Boundary terms in a cluster bound for the Hubbard model with exchange on the square lattice at n = 1/4

Spin-½ electrons move on an infinite two-dimensional lattice. The bond vectors, in the lattice basis, are (1,0), (0,1). Each site has four bonds.

  H = Σ_bonds [−t T_ij + J S_i·S_j] + Σ_sites U d_i,

with T_ij = Σ_σ (c†_iσ c_jσ + h.c.), n_i = n_i↑ + n_i↓, d_i = n_i↑ n_i↓ and S_i the spin at i. Here t = 1, J = 1 and U = 5. There are n = 1/4 electrons per site, and e is the ground-state energy per site.

Take the cluster 00 01 02 10 11, with sites numbered 1 to 5 in that order. Sites are named by position, so 10 is the site at (1,0). Which equalities between the means of equivalent operators raise its lower bound on e most, starting from equal weights?

Bounds are rounded outwards (lower ones down, upper ones up). Gaps and percentages come from the printed numbers.

Averaging a ground state over the lattice's symmetries keeps its energy and gives equivalent terms equal means. So if a cluster operator h has the same total coefficient, for each type of term, as one cell of H − μ Σ n_i, then e − 0.25μ = ⟨h⟩, which is at least the lowest level λ of h over all sectors of particle number and Sᶻ. Each bound has its own best μ, and a cluster's means refer to a mixture of the lowest states of h with the right density. The cluster has the bonds 12 14 23 25 45. Equal weights give
  h = −0.4(T_12 + T_14 + T_23 + T_25 + T_45) + (d_1 + d_2 + d_3 + d_4 + d_5) + 0.4(S_1·S_2 + S_1·S_4 + S_2·S_3 + S_2·S_5 + S_4·S_5) − μ[0.2(n_1 + n_2 + n_3 + n_4 + n_5)],
and e ≥ −1.0672 at μ ≈ −4.26. The largest sector has 100 states. Some of the means that should agree are (uncertified)
  T_12 0.630, T_14 0.506, T_23 0.358, T_25 0.630, T_45 0.506;
  S_1·S_2 −0.029, S_1·S_4 −0.018, S_2·S_3 −0.008, S_2·S_5 −0.029, S_4·S_5 −0.018;
  n_1 0.272, n_2 0.378, n_3 0.086, n_4 0.242, n_5 0.272.

Upper bounds come from trial states. Uncorrelated sites, filled at random so as to minimize just the on-site terms, have energy 0. A Hartree–Fock state with no appreciable local spins and about equal densities on all sites gives e ≤ −0.7690. Separate strips holding 7/8 of the bonds, in matrix-product states of bond dimension 50, give e ≤ −0.7361. A gap is the distance from a lower bound to −0.7690, relative to the energy 0.7690 gained over the uncorrelated sites.

If operators F and G are equivalent in the lattice, a multiple of F − G may be added to h, and the best one forces ⟨F⟩ = ⟨G⟩. We write X_ij = Σ_σ (c†_iσ c_jσ + h.c.) n_i,−σ, Y_ij = Σ_σ (c†_iσ c_jσ + h.c.)(n_i,−σ − n_j,−σ)² and R_kij = c†_k↑ c†_k↓ (c_i↓ c_j↑ + c_j↓ c_i↑) + h.c. For the five types of operator whose means disagree most, among simple ones on up to three orbitals, imposing just the most violated relation gives
  n_2 − n_3, with mean 0.292: e ≥ −1.0001;
  T_24 − T_35, with mean 0.290: e ≥ −1.0402;
  T_12 − T_23, with mean 0.272: e ≥ −1.0460;
  Y_24 − Y_35, with mean 0.065: e ≥ −1.0576;
  Y_25 − Y_23, with mean 0.064: e ≥ −1.0606.
Each step below makes such trials and keeps the best, reoptimizing all coefficients. An arrow is a translation, and ~ another symmetry.
step | F | G | their sites | ⟨F⟩, ⟨G⟩ before | both after | lower bound | its rise as a share of the starting gap
1 | n_2 | n_3 | 01 → 02 | 0.378, 0.086 | 0.251 | −1.0001 | 23%
2 | X_25 | X_32 | 01 11 ~ 02 01 | 0.033, 0.019 | 0.029 | −0.9994 | 0.2%
3 | X_23 | X_52 | 01 02 ~ 11 01 | 0.032, 0.026 | 0.029 | −0.9993 | 0.03%
4 | R_523 | R_325 | 11 01 02 ~ 02 01 11 | 0.030, 0.026 | 0.028 | −0.9992 | 0.03%

Steps 2, 3 and 4 bring in operators that h did not contain. Rounded to three decimals, the final certificate, at μ = −3.982, adds to h
  0.399(n_2 − n_3) + 0.103(X_25 − X_32) + 0.051(X_23 − X_52) + 0.051(R_523 − R_325).
With 0, 1, 2, … electrons the lowest levels are about 0.000, −0.004, −0.004, 0.37, 1.04, 1.90, 3.49, 5.45, 7.42, 10.19, 12.96. The proved minimum gives e ≥ −0.0037 − 3.982 × 0.25 = −0.9992.

Optimizing the weights of H's terms imposes 16 relations and gives −0.9992. Whole families, with P_ij = c†_i↑ c†_i↓ c_j↓ c_j↑ + h.c. and S_ij = ½ c†_i σ c_j + h.c. (σ being the Pauli matrices), add next to nothing to that. The trials were of T_ij, n_i n_j, S_i·S_j, P_ij, X_ij, Y_ij, n_i d_j, d_i d_j, n_k T_ij, S_k·S_ij, R_kij, d_k T_ij, n_k n_i n_j, n_k S_i·S_j and d_k S_i·S_j, each alone, and of those on two orbitals together.

The gap 0.2302 of the best bound splits among the terms of H by the difference of their uncertified means:
term | coefficient per site | mean in the bound | in the best trial state | part of the gap
d_i | 5 | 0.00432 | 0.01560 | 0.056
T_ij | −2 | 0.49330 | 0.40796 | 0.171
S_i·S_j | 2 | −0.01706 | −0.01558 | 0.003

Result: −0.9992 ≤ e ≤ −0.7690, a gap of 30%. The lower bound comes from step 4, as worked above.